Five neutrons in the 0j15/2 shell with an attraction in J = 8 pairs alone: bounds on the lowest I = 29/2 level

Five neutrons occupy one j = 15/2 orbit, a finite basis of 16 states. In MeV,
H = −n₈,
where n_J counts the pairs of angular momentum J = 0, 2, …, 14. The lowest level thus has as many J = 8 pairs as its quantum numbers permit. Bound E, the lowest of the nine levels with total spin I = 29/2.

Bounds are rounded outwards (lower ones down, upper ones up), and the certificate's collected terms down. Gaps and percentages come from the printed numbers.

⟨H⟩ depends only on the mean n_J ≥ 0, so minimizing it under any conditions that every state obeys bounds E from below. There are 5·4/2 = 10 pairs, so E ≥ 10·(−1) = −10. Written as a sum over pairs, I² fixes X = 6 n₂ + 20 n₄ + 42 n₆ + 72 n₈ + 110 n₁₀ + 156 n₁₂ + 210 n₁₄ at I(I + 1) + 5·3·j(j + 1) = 899/4 + 3825/4 = 1181. These sum rules give −6.66, at n₈ ≈ 6.66 and n₁₄ ≈ 3.34.

The square of the rank-k multipole operator (k = 2, …, 15) can't be negative. Recoupled into pairs, it is G_k = 5 + 2 Σ R_k(J) n_J ≥ 0, with R_k(J) = −16{15/2 15/2 J; 15/2 15/2 k} (a 6j symbol). With v particles unpaired (the seniority), the quasi-spin Casimir gives n₀ = (5 − v)(13 − v)/32. The levels divide into 1 with v = 3 and 8 with v = 5, so n₀ ≤ 5/8.

Of these 15 inequalities the minimum violates two. Each step imposes the violated one that raises the bound most. Bounds come from the unrounded minima.
1. G₅ = 5 − (25194 n₀ + 9386 n₂ − 8758 n₄ − 7462 n₆ + 6738 n₈ + 4914 n₁₀ − 9438 n₁₂ + 11154 n₁₄)/12597 is −1.52 there. Imposing G₅ ≥ 0 gives E ≥ −6.27, at n₈ ≈ 6.26, n₁₂ ≈ 1.02 and n₁₄ ≈ 2.72. In its place, G₄ (which was −0.21) would give −6.58.
2. G₈ = 5 + (965770 n₀ − 215878 n₂ − 150190 n₄ + 305762 n₆ − 313158 n₈ + 293930 n₁₀ − 359086 n₁₂ − 72670 n₁₄)/482885 is −0.23 there. Imposing G₈ ≥ 0 gives E ≥ −6.14, at n₈ ≈ 6.14, n₁₀ ≈ 0.191, n₁₂ ≈ 0.984 and n₁₄ ≈ 2.69.
Now all 15 hold. For a certificate, subtract the conditions with rounded multipliers, collect terms, and give all 10 pairs the lowest coefficient:
H ≥ H − 0.41 G₅ − 0.559 G₈ − 0.00627 (X − 1181)
≥ 2.5598 − 0.2980 n₀ + 0.5177 n₂ − 0.2366 n₄ − 0.8602 n₆ − 0.8697 n₈ − 0.8701 n₁₀ − 0.8697 n₁₂ − 0.8696 n₁₄
≥ 2.5598 − 10·0.8701 ≥ −6.15. The unrounded certificate, which isn't printed, proves the stronger −6.14.
Leaving out one group at a time, the linear program falls to −6.58 without the odd-rank G_k and to −6.27 without the even-rank G_k, and can spare seniority.

Trial states in this sector bound E from above. The one of seniority 3, with n_J ≈ 0.63, 0.21, 0.60, 0.82, 1.52, 1.94, 1.65, 2.63, gives E ≤ −1.52. One of greatest G₂, with n_J ≈ 0.27, 0.31, 1.43, 1.14, 1.22, 0.87, 1.55, 3.23, gives E ≤ −1.22. The best I = 29/2 vector in 55 determinants (6 ms), with n_J ≈ 0.25, 0.05, 0.87, 0.58, 2.96, 0.92, 1.76, 2.62, gives E ≤ −2.95. The best vector's excess of 3.20 MeV over −6.15 comes from the certificate's terms (multiplier times value in the unrounded state), led by 0.559·2.50 for G₈ (44%), 0.41·2.47 for G₅ (32%), 0.6335·0.868 for n₄ (17%), 0.5721·0.245 for n₀ (4%) and 1.3878·0.0541 for n₂ (2%). The other 1% is rounding and smaller terms.

For O of the form a†a†a† (T1) or a†a†a (T2), the three-body terms of O†O + OO† ≥ 0 cancel, which leaves 40 matrix conditions on the n_J, of size ≤ 8. Step 2 violates 14, above all T2 at rank 9/2. That one implies 41 n₀ − 42 n₂ + 133 n₄ + 91 n₆ − 38 n₈ + 23 n₁₀ + 60 n₁₂ − 25 n₁₄ ≥ 0, where step 2 has −237, and this cut alone gives −4.77. With all 40, a minimum (uncertified) has n_J ≈ 0.10, 0.00, 0.56, 0.20, 4.16, 0.85, 1.87, 2.27.
conditions | E ≥ | gap | time
sum rules | −6.66 | 242% | <1 ms
linear program | −6.14 | 208% | <1 ms
+ T1 | −6.14 | 208% | 20 ms
+ T2 | −4.16 | 79% | 40 ms
Gaps to the upper bound are shares of the 1.53 MeV of binding below −1.42, the mean energy of all states. So −4.16 ≤ E ≤ −2.95 MeV, with the lower bound from the T2 row, whose own certificate isn't printed.

Nearby spins have these numbers of levels, two lower bounds and upper bound.
I | levels | linear program | + T1, T2 | E ≤
21/2 | 12 | −6.79 | −4.72 | −3.49
23/2 | 12 | −6.65 | −4.60 | −3.01
25/2 | 11 | −6.49 | −4.46 | −3.55
27/2 | 11 | −6.32 | −4.32 | −2.74
29/2 | 9 | −6.14 | −4.16 | −2.95
31/2 | 9 | −5.95 | −3.99 | −2.50
33/2 | 7 | −5.74 | −3.81 | −2.55
35/2 | 7 | −5.48 | −3.61 | −2.77
A further trial vector, of unrestricted spin, puts the ground state at or below −4.12. Run on all 27 possible spins, listed or not, the linear program leaves I ≤ 43/2 for it, the least bound among the rest being −3.85 at I = 45/2. Adding T1 and T2 leaves I ≤ 29/2, the least bound among the rest being −3.99 at I = 31/2.